O(3) quantum rotors on the dimerized chain

Each site of the infinite dimerized chain (odd and even bonds alternate) has a unit vector n with 3 components, whose squared angular momentum L² has levels l(l + 1). A site has 1 odd bond and 1 even bond.
H = ½ Σ L_i² − 12 Σ_odd n_i·n_j − 6 Σ_even n_i·n_j.
Bound the ground-state energy per site, e.

Bounds are rounded outwards (lower ones down, upper ones up). Gaps come from the printed bounds.

Write the coupling as −9n·γn, where the matrix γ has 2/3 on odd bonds and 1/3 on even bonds. Then −1 ≤ γ ≤ 1, and dropping L² gives e ≥ −9. Next give each bond the share |γ_ij| of its ends' kinetic energy. Its ground state is rotation invariant, and there it is |γ_ij| times the pendulum L² − 18 cos θ, with cos θ = n_i·n_j, which is tridiagonal on the zonal harmonics C_l, since cos θ C_l = ((l + 1)C_(l+1) + l C_(l−1))/(2l + 1). Its off-diagonal entries are negative, so putting any positive numbers in place of the C_l bounds it by the least ratio of a row's value to its C_l. Successive ratios C_l/C_(l−1) = 0.695, 0.49, 0.354, 0.263, 0.202, 0.186, 1, 1, … give at least −12.52. The shares add up to ½ per site, so e ≥ −6.260.

Completing a square gives L_i² ≥ div F_i − F_i² for any tangent field F_i. For a matrix B = b(γ), let F_i be the part of (Bn)_i tangent to the sphere, and s = n_i·(Bn)_i. Then L_i² ≥ 2(B_ii − s) + s² − (Bn)_i², and s² − 2s ≥ −1. What is left of H is a quadratic form in unit vectors, which its extreme eigenvalue bounds, so
e ≥ tr b − 1/2 − ½ max(b² + 18γ),
with the trace taken per site and the maximum over −1 ≤ γ ≤ 1. Closed walks, with steps u = 2/3 and v = 1/3, give tr γ² = u² + v² = 5/9, tr γ⁴ = u⁴ + 4u²v² + v⁴ = 11/27 and tr γ⁶ = u⁶ + 9u⁴v² + 9u²v⁴ + v⁶ = 245/729, while tr γ = tr γ³ = tr γ⁵ = 0.
b = 3.27 − 2.75γ has tr b = 3.27 and b² + 18γ = 10.6929 + 0.015γ + 7.5625γ² ≤ 18.271, so e ≥ −6.366.
b = 4.08 − 2.73γ − 0.94γ² has tr b ≈ 3.55778 and b² + 18γ = 16.6464 − 4.2768γ − 0.2175γ² + 5.1324γ³ + 0.8836γ⁴ ≤ 18.169, so e ≥ −6.027.
b = 4.25 − 2.11γ − 1.1γ² − 0.74γ³ has tr b ≈ 3.63889 and b² + 18γ = 18.0625 + 0.065γ − 4.8979γ² − 1.648γ³ + 4.3328γ⁴ + 1.628γ⁵ + 0.5476γ⁶ ≤ 18.09, so e ≥ −5.907.
The spherical model's b = √(18 − 18γ) has tr b ≥ 3.7781 by Gauss quadrature, so e ≥ −5.722, which is the spin-wave energy less 1/2.

From above, independent rotors with |ψ|² = exp(κ cos θ) have ⟨cos θ⟩ = m(κ) = coth κ − 1/κ and energy ¼κm − 9m². At κ = 7.9, m = 0.8734 and e ≤ −5.140. Let h = 18γn. The Jastrow state |ψ|² = exp(½β Σ n·h) has, by parts, the energy (¼β − ½)⟨n·h⟩. Take β = 0.46. Its bonds are independent, so ⟨n·h⟩ = 12m(5.52) + 6m(2.76) ≥ 13.70, and e ≤ −5.274. If |ψ|² is the distribution of the directions of correlated Gaussian vectors, the bound is only −4.503.

The table collects the lower bounds, by the degree of b. Gaps to −5.274 are relative to the best trial state's zero-point energy, −5.274 + 9 = 3.726.
method | e ≥ | gap | seconds
single bonds | −6.260 | 26% | –
degree 1 | −6.366 | 29% | 0.005
degree 2 | −6.027 | 20% | 0.02
degree 3 | −5.907 | 17% | 0.01
degree 5 | −5.787 | 14% | 0.02
degree 8 | −5.753 | 13% | 0.1
square root | −5.722 | 12% | 0.1
So −5.722 ≤ e ≤ −5.274. Second-order perturbation theory gives −(1/2 × 144 + 1/2 × 36)/6 ≈ −15.000, below the proved floor. Spin waves give −9 + 3.778 ≈ −5.22, above a trial state.

With N components, the coupling scaled as N(N − 1), and the better lower bound's gap relative to the size of the upper bound:
N | factor | e ≥ (bonds) | e ≥ (square root) | e ≤ | state | gap
2 | 1/3 | −2.168 | −2.035 | −1.835 | product | 11%
5 | 10/3 | −20.31 | −18.21 | −17.07 | Jastrow | 6.7%
9 | 12 | −71.89 | −63.65 | −60.27 | Jastrow | 5.6%
16 | 40 | −237.55 | −208.92 | −200.79 | Gaussian | 4.0%
32 | 496/3 | −976.40 | −855.14 | −838.33 | Gaussian | 2.0%